A particle on a graph of eight sites and eight bonds with two leads

A particle hops with amplitude −1 along the bonds 1–2, 2–3, 2–4, 3–5, 3–6, 4–6, 4–7, 6–8, and along semi-infinite chains: one at site 1 and one at site 6. The graph's sites have energies ε, and the chains' sites 0. Is the bottom of the spectrum, E₀, a bound state below the band edge −2?
  (a) ε = (0, 0, 0, 1, 0, 0, 0, 0)
  (b) ε = (−1, −1, 0, 0, 0, 0, 0, 1)
  (c) ε = (3, 3, 2, 2, 0, 1, 3, 3)
  (d) ε = (2, 1, 0, 0, 1, 2, 0, 2)

Bounds are rounded outwards (lower ones down, upper ones up). Percentages come from the rounded numbers as printed.

(a) No hopping is positive, so for any positive ψ, H minus the ratios Hψ/ψ is a sum of squares. The least ratio is therefore a lower bound, even if ψ is not normalizable. Let ψ change by a factor x with each step out along a chain, where the ratio is then −x − 1/x. With x = 6/11 and ψ = (11, 21, 24, 16, 10, 27, 7, 11), Hψ on the graph is
  −21 − 6 = −27, −11 − 24 − 16 = −51, −21 − 10 − 27 = −58, 16 − 21 − 27 − 7 = −39, −24, −24 − 16 − 11 − 162/11 = −723/11, −16, −27
The least ratio is −27/11 there and −157/66 outside, so E₀ ≥ −27/11 ≥ −2.4546.

For an upper bound, take x = 1/2 and ψ = (3, 6, 7, 5, 3, 8, 2, 3). A chain at site i has the amplitudes ψᵢx, ψᵢx², …, which add ψᵢ²x²/(1 − x²) to the squared norm and −2ψᵢ²x/(1 − x²) to the energy. Over the chains Σψᵢ² = 73, so ⟨H⟩ = [−2(18 + 42 + 30 + 21 + 56 + 40 + 10 + 24) + 25 − 73·(4/3)]/[205 + 73·(1/3)] = −1663/688 ≤ −2.4171. As that is below −2, the particle binds.

Hence −2.4546 ≤ E₀ ≤ −2.4171, a gap of 9.0% of the trial state's binding energy (2.4171 − 2 = 0.4171). Numerically (uncertified) E₀ ≈ −2.4211, so the lower bound has 89% of the slack.

(b) With x = 2/5 and ψ = (12, 18, 11, 11, 4, 10, 4, 3), Hψ is
  −12 − 18 − 24/5 = −174/5, −18 − 12 − 11 − 11 = −52, −18 − 4 − 10 = −32, −18 − 10 − 4 = −32, −11, −11 − 11 − 3 − 4 = −29, −11, 3 − 10 = −7
The least ratio is −32/11 there and −29/10 outside, so E₀ ≥ −32/11 ≥ −2.9091.

For an upper bound, take x = 2/5 and ψ = (5, 8, 5, 5, 2, 4, 2, 1). Over the chains Σψᵢ² = 41, so ⟨H⟩ = [−2(40 + 40 + 40 + 10 + 20 + 20 + 10 + 4) − 25 − 64 + 1 − 41·(20/21)]/[164 + 41·(4/21)] = −2599/902 ≤ −2.8813. As that is below −2, the particle binds.

Hence −2.9091 ≤ E₀ ≤ −2.8813, a gap of 3.2% of the trial state's binding energy (2.8813 − 2 = 0.8813). Numerically E₀ ≈ −2.8885, so the lower bound has 74% of the slack.

(c) With x = 1 and ψ = (1, 2, 2, 2, 2, 3, 1, 1), Hψ is
  3 − 2 − 1 = 0, 6 − 1 − 2 − 2 = 1, 4 − 2 − 2 − 3 = −3, 4 − 2 − 3 − 1 = −2, −2, 3 − 2 − 2 − 1 − 3 = −5, 3 − 2 = 1, 3 − 3 = 0
The least ratio is −5/3 there and −2 outside, so E₀ ≥ −2. So nothing binds below the band. Long waves on a chain approach −2, so E₀ = −2.

(d) With x = 1 and ψ = (1, 3, 4, 4, 2, 3, 2, 1), Hψ is
  2 − 3 − 1 = −2, 3 − 1 − 4 − 4 = −6, −3 − 2 − 3 = −8, −3 − 3 − 2 = −8, 2 − 4 = −2, 6 − 4 − 4 − 1 − 3 = −6, −4, 2 − 3 = −1
The least ratio is −2 there and −2 outside, so E₀ ≥ −2. So nothing binds below the band. Long waves on a chain approach −2, so E₀ = −2.